Young-diagram inequalities for the SU(4) AB₃ chain

For each n ∈ ℤ, the sites aₙ, bₙ, cₙ and dₙ have four states (colours), P swaps two sites, and

H = Σₙ [P(aₙ, bₙ) + P(aₙ, cₙ) + P(aₙ, dₙ) + P(bₙ, aₙ₊₁) + P(cₙ, aₙ₊₁) + P(dₙ, aₙ₊₁)].

Bound the ground-state energy per cell, e, in exact rationals.

Bounds and percentage ranges are rounded outwards (lower ends down, upper ends up). The gap and percentages come from the printed bounds.

Averaged over n, let x = ⟨P(aₙ, bₙ) + P(aₙ, cₙ) + P(aₙ, dₙ) + P(bₙ, aₙ₊₁) + P(cₙ, aₙ₊₁) + P(dₙ, aₙ₊₁)⟩/6, so that e = 6x. A block here is two groups of sites, with one coupling inside each and one between them. The sum P(A) of all swaps in a group equals Σ(column − row) over the boxes of its Young diagram, which has at most four rows and is written by row lengths. The swaps across are P(A; B) = P(A ∪ B) − P(A) − P(B), and α⊗β → γ gives the diagrams of A, B and A ∪ B. A block's lowest level, averaged over its images under the lattice's symmetries, is a linear inequality on the means, and a linear program combines these.

Single bonds give x ≥ −1, so e ≥ −6. Such blocks of three or four gain nothing in x alone.

Blocks of five sites:
- P(b₁, c₁, d₁; a₁, a₂) is least for [21]⊗[11] → [2111], at −5 − 0 + 1 = −4, so x ≥ −2/3 (the last optimum had −1).
Then e = 6x ≥ −4. An optimal point is x = −2/3.

Blocks of six sites:
- P(b₁, c₁, d₁, b₂, c₂; a₂) is least for [221]⊗[1] → [2211], at −5 + 2 = −3, tied with [311]⊗[1] → [3111], so x ≥ −3/5 (was −2/3).
Then e = 6x ≥ −18/5 = −3.6. An optimal point is x = −3/5.

All two-group blocks of up to six among seven consecutive sites (ordered a₁, b₁, c₁, d₁, a₂, …), with 7 unknowns, stay at −18/5.

From above, take products of antisymmetrized blocks. A swap is −1 inside one, and between blocks its mean is the chance of equal colours. Periods of 1, 2 and 3 cells were searched.
- Single sites, repeated every cell: give colour 1 to a₁ and colour 2 to b₁, c₁, d₁. Then x = 0, so e ≤ 0.
- Pairs, repeated every two cells: antisymmetrize a₁b₁ in colours {1, 2} and a₂b₂ in colours {1, 3}; give colour 4 to c₁, d₁, c₂, d₂. Then x = (−2×1 + 8×0 + 2×1/4)/12 = −1/8, so e ≤ −3/4 = −0.75.
- Up to four sites, repeated every cell: antisymmetrize a₁b₁c₁d₁ in a singlet. Then x = (−3×1 + 3×1/4)/6 = −3/8, so e ≤ −9/4 = −2.25.

Numerically, weighted clusters of 8 sites certify e ≥ −3.00001 (0.5 s for the best cluster tried), and a matrix-product state of bond dimension 32 certifies e ≤ −2.862 (5 s). The gap between the rational bounds −18/5 and −9/4 is 1.35, about 31% of the best upper bound's depth below the infinite-temperature energy of 1.5. By the numerical bounds, the rational lower bound's own error is 44 to 55% of that gap.

The matrix-product state has x = −0.477 (uncertified).